Gap between bands −3 and −2 of a Dirac cone in a rectangular superlattice with plane group p2gg

In the infinite plane, H = σ·p + U + mσz with p = −i∇ and

U = 0.5 C₂
m = 0.5 − C₁
C₁ = cos x cos y
C₂ = sin 2x sin y

The coordinates are the phases of the reciprocal basis vectors b₁ and b₂, the second anticlockwise of the first, and energies are in units of ħ|b₁| times the cone's velocity. Reciprocal vectors G = (h, j) have integer entries, and |G|² = h² + 0.75j². Number the bands in order as …, −1, 1, …, continuing from the bare cones. Bound Δ = min E₋₂(k) − max E₋₃(k).

Bounds, including those on ‖W‖ and |k| below, are rounded outwards (lower ones down, upper ones up). Percentages and bounds on Δ come from the printed numbers.

Subdivision bounds the two entries of W = U + mσz: −0.51 ≤ 0.5 − C₁ + 0.5 C₂ ≤ 1.51 and −1.51 ≤ −0.5 + C₁ + 0.5 C₂ ≤ 0.51. So ‖W‖ ≤ 1.51.

H has no lowest level, so a truncated matrix A gives no bound by itself. In the window |E| < 1.3, and for |k| ≤ 0.662, an omitted wave keeps a margin d = |G| − 0.662 − 1.51 − 1.3. If every d is positive, the omitted block of H − E has an inverse between ±1/d, even while W is being switched on. So by the Schur complement, with N states kept, bands −3 and −2 lie between levels N/2 − 2 and N/2 − 1 of A − R and the same levels of A + R, where R = Σ W|p⟩⟨p|W/d over the omitted states. A bound counts only if it falls inside the window. Where a coarse search puts the edges:

states | least d | E₋₃ at Γ, in A | certified | E₋₂ at Γ, in A | certified
18 | (√3 − 0.662) − 2.81 ≈ −1.74 | −0.9314 | no bound | −0.7143 | no bound
42 | (√6.75 − 0.662) − 2.81 ≈ −0.87 | −0.9277 | no bound | −0.7457 | no bound
94 | (√13 − 0.662) − 2.81 ≈ 0.13 | −0.9146 | [−0.9178, −0.9103] | −0.7342 | [−0.7355, −0.7318]
158 | (√22.75 − 0.662) − 2.81 ≈ 1.30 | −0.91425 | [−0.91441, −0.91409] | −0.73405 | [−0.73418, −0.73392]
246 | (√36 − 0.662) − 2.81 ≈ 2.53 | −0.91420 | [−0.91421, −0.91419] | −0.73401 | [−0.73402, −0.73401]

In A, E₋₃ is too low with 18, 42, 94 or 158 states, and E₋₂ is too low with 42, 94 or 158 states and too high with 18 states. The lattice's symmetries, with the spin turned to match and time reversed for each reflection, leave 1/4 of the zone, a quadrilateral with corners Γ = (0, 0), Y = (0, 1/2), X = (1/2, 0) and S = (1/2, 1/2).

k | bare cones | E₋₃ | E₋₂
Γ | −0.87, −0.87 | [−0.915, −0.914] | [−0.735, −0.734]
Y | −1.09, −0.43 | [−1.094, −1.093] | [−0.532, −0.531]
X | −1.00, −0.50 | [−1.064, −1.063] | [−0.554, −0.553]
S | −0.66, −0.66 | [−0.986, −0.985] | [−0.571, −0.570]

A is affine in k. On a triangle, the top Ritz value of A + R in the centre's states up to band −3 is convex, and so greatest at a corner. Six triangles give E₋₃ ≤ −0.879:

corners | top Ritz value there
Γ, (0, 1/4), (1/4, 1/4) | −0.879, −0.972, −0.960
Γ, (1/4, 0), (1/4, 1/4) | −0.883, −0.946, −0.959
(0, 1/4), Y, (1/4, 1/4) | −0.978, −1.080, −0.945
(1/4, 0), X, (1/4, 1/4) | −0.954, −1.044, −0.938
(1/4, 1/4), Y, S | −0.961, −1.054, −0.921
(1/4, 1/4), X, S | −0.954, −1.019, −0.929

For E₋₂, add to A − R a large multiple of the projector on the centre's states up to band −3. By its rank, the least eigenvalue is still at most the level that bounds E₋₂. That is concave, and so least at a corner. Six triangles give E₋₂ ≥ −0.771:

corners | least eigenvalue there
Γ, (0, 1/4), (1/4, 1/4) | −0.771, −0.670, −0.656
Γ, (1/4, 0), (1/4, 1/4) | −0.771, −0.693, −0.656
(0, 1/4), Y, (1/4, 1/4) | −0.661, −0.545, −0.668
(1/4, 0), X, (1/4, 1/4) | −0.683, −0.577, −0.674
(1/4, 1/4), Y, S | −0.650, −0.573, −0.629
(1/4, 1/4), X, S | −0.659, −0.598, −0.620

Conversely, E₋₃ ≥ −0.91421 at Γ and E₋₂ ≤ −0.73401 there too, so Δ ≤ 0.18020. The slack is the distance to that, as a share of its size. Now bisect the worst cell repeatedly, each half keeping its parent's bound if that is better.

triangles | max E₋₃ ≤ | min E₋₂ ≥ | Δ ≥ | slack | time
6 + 6 | −0.879 | −0.771 | 0.108 | 40% | 1.3 s
24 + 24 | −0.91407 | −0.73415 | 0.17992 | 0.16% | 5.6 s

So 0.17992 ≤ Δ ≤ 0.18020. Discarding the cells whose bounds rule them out puts the maximum within 0.016 of Γ and the minimum within 0.016 of Γ, up to symmetry.